Ground-state positivity for a compass model on an open chain of four sites

Each site has a spin ½ with Pauli matrices X, Y, Z, and a string is a product of these. Without a trial state, bound ⟨O⟩ from below in every ground state, for
  (a) H = X₁X₂ + 2Z₂Z₃ + X₃X₄
    O = −X₁X₂
  (b) H = −X₁X₂ − Z₂Z₃ − X₃X₄
    O = X₃X₄
  (c) H = −X₁X₂ − 2Z₂Z₃ − 4X₃X₄
    O = X₃X₄
  (d) H = 2X₁X₂ + Z₂Z₃ + 2X₃X₄
    O = −X₁X₂

Lower bounds are rounded down. Percentages come from the rounded numbers as printed.

(a) No operator A can lower a ground state's energy E₀, so ⟨A†[H, A]⟩ = ⟨A†(H − E₀)A⟩ ≥ 0. Write Re for the Hermitian part. A commutator with H has mean 0 in any eigenstate. Take
  A₁ = 3Y₂ − 9iX₁Z₂ − iX₂Z₃
    [H, A₁] = 6iX₁Z₂ − 14Y₂ − 12iX₂Z₃ − 2X₂Y₃X₄
    Re(A₁†[H, A₁]) = −84 − 144X₁X₂ − 22Z₂Z₃ − 2X₃X₄ + 18X₁Y₂Y₃X₄
  i[H, X₁Y₂Z₃]/2 = −Z₂Z₃ + 2X₁X₂ + X₁Y₂Y₃X₄, whose mean is 0
Let W = Re(A₁†[H, A₁]) − 18(i[H, X₁Y₂Z₃]/2), and compare it with O term by term:
operator | coefficient in W | in 180·O
X₁X₂ | −144 − 18·2 = −180 | −180
Z₂Z₃ | −22 − 18·(−1) = −4 | 0
X₃X₄ | −2 | 0
X₁Y₂Y₃X₄ | 18 − 18 = 0 | 0
1 | −84 | 0
So 180·O = W + 84 + 4Z₂Z₃ + 2X₃X₄. As ⟨W⟩ ≥ 0 and no string's mean exceeds 1 in size, ⟨O⟩ ≥ (84 − 4 − 2)/180 = 13/30 ≥ 0.4333.

Numerically (uncertified) the least mean is 0.707, of which the bound proves 61%.

(b) Squares have nonnegative means in any state. Take
  A₁ = 4Y₄ + 3iX₃Z₄
    [H, A₁] = 6Z₂Y₃Z₄ − 8iX₃Z₄ − 6Y₄
    Re(A₁†[H, A₁]) = −48 + 18Z₂Z₃ + 50X₃X₄
  A₂ = 3Z₃ − 2iY₃X₄ − 2Z₂
    A₂†A₂ = 17 − 12X₃X₄ − 12Z₂Z₃
Let W = 2Re(A₁†[H, A₁]) + 3A₂†A₂:
operator | in W | in 64·O
X₃X₄ | 2·50 + 3·(−12) = 64 | 64
Z₂Z₃ | 2·18 + 3·(−12) = 0 | 0
1 | 2·(−48) + 3·17 = −45 | 0
So 64·O = W + 45. As ⟨W⟩ ≥ 0, ⟨O⟩ ≥ 45/64 ≥ 0.7031.

Numerically the least mean is 0.894, of which the bound proves 79%.

(c) Take
  A₁ = 5Y₃ + 6iZ₃X₄ + iZ₂X₃
    [H, A₁] = −2X₁Y₂X₃ + 20iZ₂X₃ − 44Y₃ − 40iZ₃X₄
    Re(A₁†[H, A₁]) = −440 + 2X₁X₂ + 56Z₂Z₃ + 464X₃X₄ − 12X₁Y₂Y₃X₄
  i[H, Z₂Y₃X₄]/2 = −X₁Y₂Y₃X₄ − 2X₃X₄ + 4Z₂Z₃, whose mean is 0
Let W = Re(A₁†[H, A₁]) − 14(i[H, Z₂Y₃X₄]/2):
operator | in W | in 492·O
X₃X₄ | 464 − 14·(−2) = 492 | 492
X₁X₂ | 2 | 0
Z₂Z₃ | 56 − 14·4 = 0 | 0
X₁Y₂Y₃X₄ | −12 − 14·(−1) = 2 | 0
1 | −440 | 0
So 492·O = W + 440 − 2X₁X₂ − 2X₁Y₂Y₃X₄. Thus ⟨O⟩ ≥ (440 − 2 − 2)/492 = 109/123 ≥ 0.8861.

Numerically the least mean is 0.928, of which the bound proves 95%.

(d) Take
  A₁ = 7Z₁ + 6iY₁X₂
    [H, A₁] = −28iY₁X₂ − 24Z₁ − 12Y₁Y₂Z₃
    Re(A₁†[H, A₁]) = −336 − 340X₁X₂ − 72Z₂Z₃
  A₂ = 9Y₁ − 8iZ₁X₂ + 4Y₁Z₂Z₃
    A₂†A₂ = 161 + 144X₁X₂ + 72Z₂Z₃
Let W = Re(A₁†[H, A₁]) + A₂†A₂:
operator | in W | in 196·O
X₁X₂ | −340 + 144 = −196 | −196
Z₂Z₃ | −72 + 72 = 0 | 0
1 | −336 + 161 = −175 | 0
So 196·O = W + 175. Thus ⟨O⟩ ≥ 25/28 ≥ 0.8928.

Numerically the least mean is 0.970, of which the bound proves 92%.